4 to 63 fermions held together by springs and Coulomb repulsion

N identical fermions move in the three-dimensional continuum at zero total momentum, with H = Σpᵢ²/2m + Σv(rᵢⱼ) over all pairs and v(r) = r² + 3/r. Units are ħ = m = 1. They have three spin states. Bound the bottom E of the spectrum when these hold 2 + 1 + 1, 4 + 3 + 2, 9 + 7 + 4 or 35 + 22 + 6 particles.

Bounds are rounded outwards (lower ones down, upper ones up). Gaps come from the printed numbers.

Pairs. At zero total momentum H is the sum over pairs of ap² + v with a = 2/N (Hall–Post), so an even pair is above that operator's lowest even level, and an odd pair above its lowest odd one. Even pairs outnumber odd ones by at most Σ(column − row) over the Young diagram whose columns are the spin populations.
Stars. H is also half the sum, over each choice of a central particle, of the others moving independently around it in ap² + v with a = 1/(N − 1) (Lévy-Leblond). They must fill its levels by Pauli's rule. Let Fₙ be the sum of the lowest n states; labels such as 1p count the levels within a partial wave. A spin state with n particles then contributes [(N − n)Fₙ + nFₙ₋₁]/2.
Upper bounds come from determinants of oscillator orbitals, the lowest being exp(−r²/2s), filled in the order x, y, z, xx, xy, xz, yy, …. With Q quanta, their internal kinetic energy is (Q + (3/2)(N − 1))/2s, and their potential energy is a sum of Talmi integrals Iₖ, the means of v in the densities r²ᵏ exp(−r²/2s). As v is convex in r², any tangent α + λr² lies below it, and that solvable problem bounds E from the same side (envelope theory).

N = 2 + 1 + 1. At a = 1/2 the even and odd levels are at least 5.244 and 5.954. The diagram gives 2, so at least 2 of the 6 pairs are odd, and E ≥ 4 × 5.244 + 2 × 5.954 ≥ 32.88. At a = 1/3 the lowest states are at or above 4.987 (1s) and 5.482 (1p ×3), so E ≥ F₂ + 4 F₁ = 1 × 10.469 + 4 × 4.987 ≥ 30.41. The determinant has Q = 1 and ⟨H⟩ = 2.75/s + 4I₀ + 2I₁. At s = 0.59, I₀, I₁, … ≈ 4.886, 5.028, so ⟨H⟩ ≈ 4.661 + 29.600 and E ≤ 34.27. The tangent at r = 1.39 has α ≈ 3.2374 and λ ≈ 0.44147, so E ≥ 6α + 5.5√(8λ) ≥ 29.76.

N = 4 + 3 + 2. At a = 2/9 the even and odd levels are at least 4.784 and 5.123. The diagram gives −3, so on average at least 19.5 of the 36 pairs are odd, and E ≥ 16.5 × 4.784 + 19.5 × 5.123 ≥ 178.8. At a = 1/8 the lowest states are at or above 4.563 (1s) and 4.758 (1p ×3), so E ≥ 2.5 F₄ + 5 F₃ + 5 F₂ + F₁ = 2.5 × 18.837 + 5 × 14.079 + 5 × 9.321 + 1 × 4.563 ≥ 168.6. The determinant has Q = 6 and ⟨H⟩ = 9/s + (55/4)I₀ + (35/2)I₁ + (19/4)I₂. At s = 0.439, I₀, I₁, … ≈ 4.930, 4.603, 5.000, so ⟨H⟩ ≈ 20.5 + 172.1 and E ≤ 192.6. The tangent at r = 1.33 has α ≈ 3.383 and λ ≈ 0.3624, so E ≥ 36α + 18√(18λ) ≥ 167.7.

N = 9 + 7 + 4. At a = 1/10 the even and odd levels are at least 4.494 and 4.651. The diagram gives −48, so at least 119 of the 190 pairs are odd, and E ≥ 71 × 4.494 + 119 × 4.651 ≥ 872.5. At a = 1/19 the lowest states are at or above 4.336 (1s), 4.419 (1p ×3) and 4.574 (1d ×5), so E ≥ 5.5 F₉ + 4.5 F₈ + 6.5 F₇ + 3.5 F₆ + 8 F₄ + 2 F₃ = 5.5 × 40.463 + 4.5 × 35.889 + 6.5 × 31.315 + 3.5 × 26.741 + 8 × 17.593 + 2 × 13.174 ≥ 848.2. The determinant has Q = 25 and ⟨H⟩ = 26.75/s + (729/16)I₀ + (749/8)I₁ + (9/4)I₂ + (339/8)I₃ + (99/16)I₄. At s = 0.331, I₀, I₁, … ≈ 5.154, 4.429, 4.536, 4.881, 5.332, so ⟨H⟩ ≈ 80.8 + 899.5 and E ≤ 980.3. The tangent at r = 1.28 has α ≈ 3.516 and λ ≈ 0.2847, so E ≥ 190α + 53.5√(40λ) ≥ 848.5.

N = 35 + 22 + 6. At a = 2/63 the even and odd levels are at least 4.244 and 4.294. The diagram gives −807, so at least 1380 of the 1953 pairs are odd, and E ≥ 573 × 4.244 + 1380 × 4.294 ≥ 8357. At a = 1/62 the lowest states are at or above 4.153 (1s), 4.178 (1p ×3), 4.227 (1d ×5), 4.299 (1f ×7), 4.391 (1g ×9) and 4.501 (1h ×11), so E ≥ 14 F₃₅ + 17.5 F₃₄ + 20.5 F₂₂ + 11 F₂₁ + 28.5 F₆ + 3 F₅ = 14 × 152.444 + 17.5 × 147.943 + 20.5 × 94.261 + 11 × 89.870 + 28.5 × 25.141 + 3 × 20.914 ≥ 8423. The determinant has Q = 165 and ⟨H⟩ = 129/s + ⟨V⟩. At s = 0.214, ⟨H⟩ ≈ 603 + 9228 and E ≤ 9831. The tangent at r = 1.25 has α ≈ 3.600 and λ ≈ 0.2320, so E ≥ 1953α + 258√(126λ) ≥ 8425.

Summary. The first bound puts every pair in the even level. The gap is between the best lower bound and the upper one, relative to the trial state's kinetic energy.
N | no Pauli rule | parity | stars | envelope | upper bound | gap
2 + 1 + 1 | 31.46 | 32.88 | 30.41 | 29.76 | 34.27 | 30% (parity)
4 + 3 + 2 | 172.2 | 178.8 | 168.6 | 167.7 | 192.6 | 67% (parity)
9 + 7 + 4 | 853.8 | 872.5 | 848.2 | 848.5 | 980.3 | 133% (parity)
35 + 22 + 6 | 8288 | 8357 | 8423 | 8425 | 9831 | 233% (envelope)